Certified correlations of the spin-½ XY two-sublattice chain with a staggered field along z

Each cell n ∈ ℤ has spins aₙ and bₙ of length ½ (ħ = 1), and

H = Σₙ [aˣₙbˣₙ + bˣₙaˣₙ₊₁ + 0.5 (aʸₙbʸₙ + bʸₙaʸₙ₊₁) + 0.1 aᶻₙ − 0.1 bᶻₙ].

Bound the mean of O = aʸₙbʸₙ, averaged over n, in every ground state, and then other correlations.

Bounds are rounded outwards (lower ones down, upper ones up). Widths come from the printed bounds.

The spectrum of O runs from −0.25 to 0.25. A matrix-product state of bond dimension χ = 16 has energy at most U = −0.5385 per cell. A ground state of H is a trial state for H + tΣₙO, so if that operator's energy is at least L(t), then t⟨O⟩ ≥ L(t) − U.

For t = 0.25, that operator is the sum of the translates of

K = 0.18 aˣ₁bˣ₁ + 0.82 aˣ₂bˣ₂ + 0.74 bˣ₁aˣ₂ + 0.26 bˣ₂aˣ₃ + 0.27 aʸ₁bʸ₁ + 0.48 aʸ₂bʸ₂ + 0.3 bʸ₁aʸ₂ + 0.2 bʸ₂aʸ₃ + 0.11 aᶻ₂ − 0.01 aᶻ₃ − 0.05 bᶻ₁ − 0.05 bᶻ₂.

The sectors of K begin at −0.574 for even parity under Π(−1)^(s − m) and −0.5754 for odd. So ⟨O⟩ ≥ (−0.576 + 0.5385)/0.25 ≥ −0.150.

For t = −0.25, take

K = 0.19 aˣ₁bˣ₁ + 0.81 aˣ₂bˣ₂ + 0.902 bˣ₁aˣ₂ + 0.098 bˣ₂aˣ₃ + 0.108 aʸ₁bʸ₁ + 0.142 aʸ₂bʸ₂ + 0.29 bʸ₁aʸ₂ + 0.21 bʸ₂aʸ₃ − 0.008 aᶻ₁ + 0.108 aᶻ₂ − 0.054 bᶻ₁ − 0.046 bᶻ₂.

The sectors of K begin at −0.5318 for even parity and −0.5317 for odd. So ⟨O⟩ ≤ (−0.532 + 0.5385)/(−0.25) ≤ −0.026.

Averaged over translations, any state's density matrix on the consecutive sites a₁, b₁, a₂, b₂, a₃, b₃, a₄, b₄ (written a₁…b₄) has equal marginals on its first and last six spins. Minimizing the energy over all such matrices, at round values of t picked with hindsight from the optimization below, gives:

t | L(t) | ⟨O⟩
−0.5 | −0.523 | ≤ −0.031
−0.2 | −0.5297 | ≤ −0.044
−0.1 | −0.5349 | ≤ −0.036
0.1 | −0.5503 | ≥ −0.118
0.2 | −0.5607 | ≥ −0.111
0.5 | −0.603 | ≥ −0.129

With t optimized for each side (in places only coarsely), and shown rounded, the interval closes as follows. Each row rests on separate certificates, which are not printed. Widths are fractions of the operator's spectral range.

best cluster tried of each length, by L(0) | L(0) | best t found (lower, upper) | ⟨O⟩ | width | time
a₁b₁a₂ | −0.585 | 1.08, −0.555 | −0.204 to −0.001 | 41% | 0.02 s
a₁…b₂ | −0.568 | 0.82, −0.499 | −0.198 to −0.004 | 39% | 0.03 s
a₁…a₃ | −0.5478 | 0.326, −0.32 | −0.142 to −0.029 | 23% | 0.05 s
a₁…b₃ | −0.5467 | 0.31, −0.30 | −0.141 to −0.031 | 22% | 0.08 s
a₁…a₄ | −0.5421 | 0.19, −0.21 | −0.113 to −0.042 | 14% | 0.3 s
a₁…b₄ | −0.5417 | 0.20, −0.196 | −0.111 to −0.044 | 13% | 6 s

Without any U, a₁…b₄ allows −0.25 to 0.25; with U = −0.50499 (χ = 1), −0.190 to 0.029; with U = −0.53795 (χ = 2), −0.114 to −0.041.

The same method bounds other means. The last two columns, from the density matrix that gives L(0) and from the trial state, are uncertified.

operator | spectral range | proved on a₁…b₄ | width | at L(0) | trial state
aˣₙbˣₙ | 0.5 | −0.240 to −0.202 | 7.6% | −0.225 | −0.229
aʸₙbʸₙ | 0.5 | −0.111 to −0.044 | 13% | −0.077 | −0.067
aᶻₙ | 1 | −0.134 to −0.019 | 12% | −0.077 | −0.069
bᶻₙ | 1 | 0.019 to 0.134 | 12% | 0.077 | 0.069
aᶻₙbᶻₙ | 0.5 | −0.109 to −0.042 | 13% | −0.075 | −0.066
aˣₙaˣₙ₊₁ | 0.5 | 0.175 to 0.226 | 10% | 0.204 | 0.211
aᶻₙaᶻₙ₊₁ | 0.5 | −0.014 to 0.028 | 8.4% | 0.007 | 0.005
aʸₙaʸₙ₊₁ | 0.5 | −0.002 to 0.046 | 9.6% | 0.021 | 0.017
aˣₙbˣₙ₊₁ | 0.5 | −0.225 to −0.168 | 11% | −0.201 | −0.209

The signs of ⟨aᶻₙaᶻₙ₊₁⟩ and ⟨aʸₙaʸₙ₊₁⟩ stay open.